A sum of squares for a Heisenberg magnet on a graph of six sites and six bonds

Site i has spin sᵢ and spin vector Sᵢ (ħ = 1). Enclose the lowest eigenvalue E₀ of
  (a) H = 2S₁·S₂ + 2S₂·S₃ + S₂·S₄ + S₃·S₅ + 2S₄·S₅ + 2S₄·S₆, with all spins 1/2
  (b) H = S₁·S₂ + S₂·S₃ + S₂·S₄ + S₃·S₅ + S₄·S₅ + S₄·S₆, with all spins 1/2

Bounds are rounded outwards (lower ones down, upper ones up). Percentages come from the rounded numbers as printed.

(a) The aim is to write the energy as a constant plus squares A†A, whose means cannot be negative. Write [i j] for 4Sᵢ·Sⱼ. For spins ½, [i j]² = 3 − 2[i j] and [i j][j k] + [j k][i j] = 2[i k]. H is unchanged by the site permutation (1 6)(2 4)(3 5). Average the ground state over the group that this generates, and write ≃ between operators that then have equal means. Let K = 4H ≃ 4[1 2] + 4[2 3] + [2 4] + [3 5], and take
  A₁ = 3[3 6] + [4 6] + 6[5 6]
    A₁² = 138 − 18[3 6] + 6[3 4] + 36[3 5] − 2[4 6] + 12[4 5] − 72[5 6] ≃ 138 − 18[1 5] + 6[2 5] + 36[3 5] − 2[1 2] + 12[2 3] − 72[1 3]
  A₂ = 17 + 5[1 2] + 4[2 3] + [2 4]
    A₂² = 415 + 120[1 2] + 104[2 3] + 32[2 4] + 40[1 3] + 10[1 4] + 8[3 4] ≃ 415 + 120[1 2] + 104[2 3] + 32[2 4] + 40[1 3] + 10[1 4] + 8[2 5]
  A₃ = 8 + [1 3] + 2[2 3] − [3 4] + 2[3 5] + [3 6]
    A₃² = 97 + 14[1 3] + 24[2 3] − 18[3 4] + 24[3 5] + 14[3 6] + 4[1 2] − 2[1 4] + 4[1 5] + 2[1 6] − 4[2 4] + 8[2 5] + 4[2 6] − 4[4 5] − 2[4 6] + 4[5 6] ≃ 97 + 18[1 3] + 20[2 3] − 10[2 5] + 24[3 5] + 18[1 5] + 2[1 2] + 2[1 4] + 2[1 6] − 4[2 4]
Let W = A₁² + 2A₂² + A₃², and compare it with the energy term by term:
operator | coefficient in W | in 60K
[1 2] | −2 + 2·120 + 2 = 240 | 240
[2 3] | 12 + 2·104 + 20 = 240 | 240
[2 4] | 2·32 − 4 = 60 | 60
[3 5] | 36 + 24 = 60 | 60
[1 5] | −18 + 18 = 0 | 0
[2 5] | 6 + 2·8 − 10 = 12 | 0
[1 3] | −72 + 2·40 + 18 = 26 | 0
[1 4] | 2·10 + 2 = 22 | 0
[1 6] | 2 | 0
1 | 138 + 2·415 + 97 = 1065 | 0
So 60K ≃ W − 1065 − 12[2 5] − 26[1 3] − 22[1 4] − 2[1 6]. As ⟨W⟩ ≥ 0 and each bracket is −3 or 1, 4E₀ ≥ (−1065 − 12 − 26 − 22 − 2)/60 = −1127/60 ≥ −18.7834.

For an upper bound, take 3a − 2b − c, where a = (1,2)(3,5)(4,6), b = (1,6)(2,3)(4,5), c = (1,3)(2,4)(5,6) are products of singlets (↑↓ − ↓↑)/√2. Between two of them, Sᵢ·Sⱼ is −3/4 or 3/4 times the overlap if their bonds link i to j in an odd or even number of steps, and otherwise 0. So
  ⟨a|H|a⟩ = (3/4)(−2 − 1 − 2) = −15/4
  ⟨a|b⟩ = −1/4, ⟨a|H|b⟩ = (−3/16)(−2 − 2 − 1 − 1 − 2 − 2) = 15/8
  ⟨a|c⟩ = 1/4, ⟨a|H|c⟩ = (3/16)(−2 + 2 − 1 − 1 + 2 − 2) = −3/8
  ⟨b|H|b⟩ = (3/4)(−2 − 2) = −3
  ⟨b|c⟩ = −1/4, ⟨b|H|c⟩ = (−3/16)(2 − 2 − 1 − 1 − 2 + 2) = 3/8
  ⟨c|H|c⟩ = (3/4)(−1) = −3/4
and ⟨H⟩ = [9·(−15/4) − 12·(15/8) − 6·(−3/8) + 4·(−3) + 4·(3/8) − 3/4]/[9 − 12·(−1/4) − 6·(1/4) + 4 + 4·(−1/4) + 1] = −9/2 = −4.5.

Hence −4.6959 ≤ E₀ ≤ −4.5, a gap of 4.4% of the trial energy's depth below the spectrum's mean (at 0). Numerically (uncertified) E₀ ≈ −4.5550, so the lower bound has 72% of the slack.

(b) Average as before. Let K = 4H ≃ 2[1 2] + 2[2 3] + [2 4] + [3 5], and take
  A₁ = 7 + 2[1 2] + [2 3] + [2 4]
    A₁² = 67 + 20[1 2] + 12[2 3] + 12[2 4] + 4[1 3] + 4[1 4] + 2[3 4] ≃ 67 + 20[1 2] + 12[2 3] + 12[2 4] + 4[1 3] + 4[1 4] + 2[2 5]
  A₂ = 13 − [2 5] + 3[3 5] + 3[4 5]
    A₂² = 226 − 28[2 5] + 60[3 5] + 60[4 5] − 6[2 3] − 6[2 4] + 18[3 4] ≃ 226 − 10[2 5] + 60[3 5] + 54[2 3] − 6[2 4]
Let W = 11A₁² + 2A₂²:
operator | in W | in 120K
[1 2] | 11·20 = 220 | 240
[2 3] | 11·12 + 2·54 = 240 | 240
[2 4] | 11·12 + 2·(−6) = 120 | 120
[3 5] | 2·60 = 120 | 120
[1 3] | 11·4 = 44 | 0
[1 4] | 11·4 = 44 | 0
[2 5] | 11·2 + 2·(−10) = 2 | 0
1 | 11·67 + 2·226 = 1189 | 0
So 120K ≃ W − 1189 + 20[1 2] − 44[1 3] − 44[1 4] − 2[2 5]. Thus 4E₀ ≥ (−1189 − 60 − 44 − 44 − 2)/120 = −1339/120 ≥ −11.1584.

For an upper bound, take 5a − 3b − 2c, where a = (1,2)(3,5)(4,6), b = (1,6)(2,3)(4,5), c = (1,5)(2,4)(3,6). So
  ⟨a|H|a⟩ = (3/4)(−1 − 1 − 1) = −9/4
  ⟨a|b⟩ = −1/4, ⟨a|H|b⟩ = (−3/16)(−1 − 1 − 1 − 1 − 1 − 1) = 9/8
  ⟨a|c⟩ = −1/4, ⟨a|H|c⟩ = (−3/16)(−1 − 1 − 1 − 1 − 1 − 1) = 9/8
  ⟨b|H|b⟩ = (3/4)(−1 − 1) = −3/2
  ⟨b|c⟩ = 1/4, ⟨b|H|c⟩ = (3/16)(−1 − 1 − 1 − 1 − 1 − 1) = −9/8
  ⟨c|H|c⟩ = (3/4)(−1) = −3/4
and ⟨H⟩ = [25·(−9/4) − 30·(9/8) − 20·(9/8) + 9·(−3/2) + 12·(−9/8) + 4·(−3/4)]/[25 − 30·(−1/4) − 20·(−1/4) + 9 + 12·(1/4) + 4] = −285/107 ≤ −2.6635.

Hence −2.7896 ≤ E₀ ≤ −2.6635, a gap of 4.7% of the trial energy's depth below the spectrum's mean (at 0). Numerically E₀ ≈ −2.6666, so the lower bound has 98% of the slack.